An acceptor in a spherical valence band without spin–orbit coupling under uniaxial strain

The Luttinger parameters are γ₁ = 1 and γ₂ = γ₃ = 0.2. With spin-1 matrices J, in effective atomic units, H = 0.9p² − 0.6(p·J)² − 0.05J_z² − 1/r. Enclose E, the lowest level with F_z = L_z + J_z = 2 and odd parity, in the 3D continuum.

Bounds are rounded outwards (lower ones down, upper ones up). Gaps and percentages come from the printed numbers.

The bands' inverse masses are 0.6 and 1.8. At p = 0 the states J_z = 1, 0, −1 have energies −0.05, 0 and −0.05, so the lowest edge is E₀ = −0.05. The kinetic energy is ½p·Gp for a 9×9 matrix G, whose symmetric choice has eigenvalues 0 (×3), 1.2 (×5) and 3. The momenta commute, so 0.6iε_abc J_c can be added to G_ab for free, which makes them 0.6 (×8) and 4.2.

The kinetic energy is at least 0.3p², and the sector's lowest Coulomb level has n = 2, so E ≥ −1/(2·0.6·2²) − 0.05 ≥ −0.2584. From above, the trial function r e^(−λr) with nℓ, m, spin = 2p, 1, 1 has ⟨H⟩ = 0.54λ² − 0.5λ − 0.05, and λ = 0.46 gives E ≤ −0.1657.

To prove E ≥ ε, show that H − ε has no negative eigenvalue. For a share t of the kinetic energy, write H − ε = [t(p² + λ²)/2 − 1/r] + W. The bracket is diagonal in the Sturmians, which are Coulomb functions with the common exponent λ and ⟨1/r⟩ = 1. Its entries are tλn − 1, with n = radial nodes + ℓ + 1, so only the first few are negative. W is a sum of squares ‖Xψ‖². Projecting each Xψ on a few Sturmians can only lower it, and leaves a finite matrix (Bazley–Fox).

Take t = 0.59, λ = 0.74 and ε = −0.2116, so that W = ½p·(G − 0.59)p + diag(0.000058, 0.050058, 0.000058). Drop the last term, which is positive. Let c₁ to c₆ be ψ's coefficients on (nℓ, m, spin) = (2p, 1, 1), (3p, 1, 1), (4p, 1, 1), (4f, 3, −1), (4f, 2, 0), (4f, 1, 1). The bracket is nonnegative on all others, and on these it gives
  −0.1268c₁² + 0.3098c₂² + 0.7464c₃² + 0.7464c₄² + 0.7464c₅² + 0.7464c₆².
Projected on n ≤ 3, the term in p·(G − t)p adds
  0.3026(c₁ + 0.004076c₂ − 0.3136c₃ + (135/92)c₄ − (45√3/92)c₅ + (9√15/92)c₆)²
  + 0.003695(c₂ + (√10/5)c₃ − (24/49)c₄ + (8√3/49)c₅ − (8√15/245)c₆)²
  + 0.001850(c₃)²
  + 0.01914(c₄ − 0.4100c₅ + 0.1833c₆)²
  + 0.006864(c₅ − 0.08559c₆)²
  + 0.005762(c₆)².
The sum has the diagonal 0.176, 0.314, 0.779, 1.42, 0.974, 0.796. Eliminating c₆ down to c₁ gives the pivots 0.796, 0.962, 1.24, 0.763, 0.313, 0.0095. With no negative pivots, E ≥ −0.2116.

Now every square is projected on n ≤ N + 1 and ℓ ≤ max ℓ + 1. The upper bound is Rayleigh–Ritz's on n ≤ N, with its own λ, and both are checked in interval arithmetic.
N | max ℓ | functions | λ | t | lower | upper | gap/binding | seconds, given λ
2 | 1 | 1 | 0.75 | 0.567 | −0.2098 | −0.165 | 0.29 | 0.1
3 | 2 | 2 | 0.7 | 0.598 | −0.2067 | −0.165 | 0.27 | 0.08
4 | 3 | 6 | 0.7 | 0.598 | −0.20518 | −0.2036 | 0.010 | 0.1
6 | 5 | 17 | 0.7 | 0.598 | −0.20477 | −0.20451 | 0.0017 | 0.1
8 | 6 | 31 | 0.7 | 0.598 | −0.204677 | −0.204620 | 3.7e-4 | 0.1
11 | 7 | 64 | 0.7 | 0.59 | −0.204649 | −0.2046333 | 1.0e-4 | 0.1
15 | 8 | 104 | 0.7 | 0.59 | −0.2046393 | −0.20463586 | 2.2e-5 | 0.1
21 | 9 | 200 | 0.7 | 0.59 | −0.20463681 | −0.204636097 | 4.6e-6 | 0.2
29 | 11 | 358 | 0.7 | 0.59 | −0.20463628 | −0.204636112 | 1.1e-6 | 0.5
41 | 14 | 634 | 0.7 | 0.59 | −0.204636146 | −0.204636114 | 2.1e-7 | 2
The binding energy obeys 0.154636114 ≤ E₀ − E ≤ 0.154636146, and relative gaps use its lower end. The earlier lower bounds fall short of the best upper one by 35% (heaviest mass) and 4.5% (the worked projection).

Keeping only the lowest angular momenta, at N = 15 and the same λ, with t searched afresh:
max ℓ | its weight in ψ at N = 41 (uncertified) | lower | upper
1 | 0.8601 | −0.2078 | −0.165
3 | 0.1398 | −0.2046413 | −0.204612
5 | 8.1e-5 | −0.2046393 | −0.20463585

The best Ritz function's moments (uncertified), with the first trial's in brackets, are ⟨1/r⟩ ≈ 0.311 (0.230), ⟨r⟩ ≈ 4.11 (5.43), ⟨p²⟩ ≈ 0.461 (0.212), ⟨J_z⟩ ≈ 0.754 (1.00) and ⟨J_z²⟩ ≈ 0.979 (1.00).

Other levels, bounded the same way:
sector | level | lower | upper | level − E ≥ | ≤
F_z = 1, even | 1 | −0.68304 | −0.68299 | −0.47841 | −0.47835
F_z = 0, even | 1 | −0.63666 | −0.63661 | −0.43203 | −0.43197
F_z = 1, odd | 1 | −0.24201 | −0.24199 | −0.03738 | −0.03735

The sector's lowest level of H + gJ_z² is concave in g, and its slope is the mean ⟨J_z²⟩. So the chords between lower bounds at ±g and E ≤ −0.204636114 enclose that mean.
g | lower at g | lower at −g | mean ≥ | ≤
0.01 | −0.194859200 | −0.214431275 | 0.9776 | 0.9796
0.002 | −0.202679222 | −0.206593795 | 0.97844 | 0.97885
0.0002 | −0.204440420 | −0.204831878 | 0.97847 | 0.97882